Second-order bounds on the C6–N7 spin correlation in 2-borylaniline

2-Borylaniline, C₆H₈BN, is the planar ring C(NH₂)–C(BH₂)–CH–CH–CH–CH, numbered 1 to 6 in that order, with N7 on C1 and B8 on C2. The ring atoms lie on a circle in the yz plane, with z pointing from its centre to C1 and numbers increasing from +z towards +y, and outside bonds are radial (120° angles within substituents). It has C1–C2 = 1.45, C2–C3 = 1.42, C3–C4 = 1.39, C4–C5 = 1.40, C5–C6 = 1.39, C6–C1 = 1.41, C1–N7 = 1.36, C2–B8 = 1.53, N–H = 1.01, B–H = 1.19 and C–H = 1.09 Å. Ĥ is the Coulomb Hamiltonian of 8 π electrons (48 more are frozen) in 8 orbitals: π₁² π₂² π₃² π₄² of Hartree–Fock (RHF) in cc-pVDZ, and the 4 virtual π combinations closest to the STO-3G space. Its rounded integrals define a finite-basis problem, not the continuum one. Energies are in Eh, with totals counted from E(RHF) = −311.014 Eh. The Fock levels are π₁ −0.534 (34% on N7), π₂ −0.445 (36% on N7), π₃ −0.342 (28% on C2), π₄ −0.284 (29% on C4), π₅ 0.162 (44% on B8), π₆ 0.262 (31% on C1), π₇ 0.319 (39% on B8) and π₈ 0.485 (21% on C2). Percentages are uncertified weights of orbitals on atoms and, below, of vectors in excitations i → a of the RHF determinant (only the largest are listed).

ψ is the lowest of 1764 ¹A′ states (in Cs), and A is the C6–N7 spin correlation, the scalar product of the π spins on the two atoms. Operators are projected on these states. Atomic orbitals are the valence STO-3G functions, projected on the active orbitals and Löwdin-orthogonalized. Enclose ⟨A⟩ in ψ with a width quadratic in the error of the trial states φ: configuration interaction truncated by excitation rank. A sharp floor under the second level may be used. Bounds are rounded outwards. Widths are taken from the printed bounds; other table entries, intermediate steps and diagnostics use unrounded values.

As exceptions, shares of the width and ratios quoted in the text come from the printed numbers. The bound s on the sine of φ's angle to ψ is rounded up.

On the ¹A′ states, verified factorizations give A₋ = −0.75 ≤ A ≤ A₊ = 0.25. The second ¹A′ level (68% π₄ → π₅), rounded down, is β = 0.147. A verified Cholesky factorization of Ĥ − β plus a rank-one term proves that only ψ lies below it (this step needs the whole matrix, and is not timed below). Let E and a be the means in φ, r = (Ĥ − E)φ, σ = ‖r‖ and f = (A − a)φ. By Temple and Eckart, the sine of φ's angle to ψ is at most s = σ/√(σ² + (β − E)²).

For x ⊥ φ, subtracting [Ĥ, |x⟩⟨φ| − |φ⟩⟨x|] from A leaves ⟨A⟩ unchanged since ψ is an eigenstate (the hypervirial theorem). In φ, the mean becomes a′ = a − 2⟨r, x⟩ and the spread ρ = ‖f − Kx‖, where K is Ĥ − E projected off φ. Splitting ψ along and across φ then puts ⟨A⟩ between a′ ∓ 2sρ + s²(A∓ − a′ ∓ 2σ‖x‖), and solving Kx ≈ f removes the term linear in s.

CISDTQ5 has E = −0.0609 and σ = 0.007399, so s = 0.007399/√(0.007399² + 0.2079²) ≈ 0.0356. It has a = −0.02024, ‖f‖ = 0.1721 and ⟨r, f⟩ = 1.51×10⁻⁶. On f, K has mean 0.67050 and root mean square 0.71328, so the best multiple is x = (0.67050/0.71328²) f = 1.32 f, with ρ = 0.1721×√(1 − (0.67050/0.71328)²) ≈ 0.0587. With x minimizing ρ among m vectors f, Kf, …:
m | ms | ρ | ‖x‖ | a′ | 2sρ | lower | upper
0 | – | 0.172 | 0 | −0.02024 | 0.0122 | −0.034 | −0.007
1 | 7 | 0.0587 | 0.227 | −0.02024 | 0.00418 | −0.0254 | −0.0157
2 | 13 | 0.0265 | 0.285 | −0.02024 | 0.00188 | −0.0231 | −0.0180
4 | 20 | 0.0105 | 0.314 | −0.02024 | 0.000745 | −0.0220 | −0.0191
8 | 29 | 0.00189 | 0.328 | −0.02024 | 0.000134 | −0.0214 | −0.0197
16 | 42 | 3.94×10⁻⁵ | 0.329 | −0.02024 | 2.81×10⁻⁶ | −0.0212 | −0.0198

At m = 16 the bounds are −0.02024 − 2.81×10⁻⁶ − 0.00127×(0.730 + 0.0049) and −0.02024 + 2.81×10⁻⁶ + 0.00127×(0.270 + 0.0049). The two terms in ρ are then 0.40% of the width, against 90% at m = 0. The last x is 11% π₄ → π₅, 6.3% π₁ → π₆ and 4.5% π₄ → π₇, and its largest contributions to a′ − a are −4.0×10⁻⁶ (π₂² π₃² π₄² → π₅² π₆² π₈²), −2.6×10⁻⁶ (π₂² π₃² π₄² → π₅² π₆² π₇ π₈) and −2.6×10⁻⁶ (π₂² π₃² π₄² → π₆² π₇² π₈²).

Diagonalization gives −0.0202425, from which these errors are counted. Each row uses the first m within 15% of its best width (before clipping to A's range), and the last column divides its width by 0.00490, the distance from RHF's −0.01534 to the uncertified true −0.02024 (A₋ or A₊ marks a bound no better than that):
φ | dimension | σ | s | error of a | of the last a′ | width at m = 0 | m used | lower | upper | relative width
RHF | 1 | 0.223 | 0.835 | 0.0049 | −0.00023 | 1.0 | 1 | −0.7 | A₊ | 190
CISD | 153 | 0.0707 | 0.328 | 0.00084 | 2.8×10⁻⁶ | 0.34 | 4 | −0.12 | 0.03 | 31
CISDT | 569 | 0.0615 | 0.287 | 0.00050 | 1.9×10⁻⁶ | 0.29 | 8 | −0.085 | 0.007 | 19
CISDTQ | 1195 | 0.00935 | 0.0450 | 2.3×10⁻⁶ | −2.3×10⁻⁷ | 0.034 | 16 | −0.0218 | −0.0196 | 0.45
CISDTQ5 | 1611 | 0.00740 | 0.0356 | 6.2×10⁻⁶ | −7.7×10⁻⁸ | 0.027 | 16 | −0.0212 | −0.0198 | 0.29
CISDTQ56 | 1747 | 0.000370 | 0.00178 | −4.3×10⁻⁸ | <10⁻⁸ | 0.0013 | 16 | −0.0202450 | −0.0202415 | 0.00071

From CISD to CISDTQ56, s falls 180-fold, the plain width 260-fold and the corrected one 43000-fold. The RHF value, −0.015339496, is first excluded by CISDTQ, and CISDTQ56 proves that correlation in this space lowers ⟨A⟩ by 0.0049020 to 0.0049056. ⟨A⟩ is negative, as CISDTQ is the first to prove.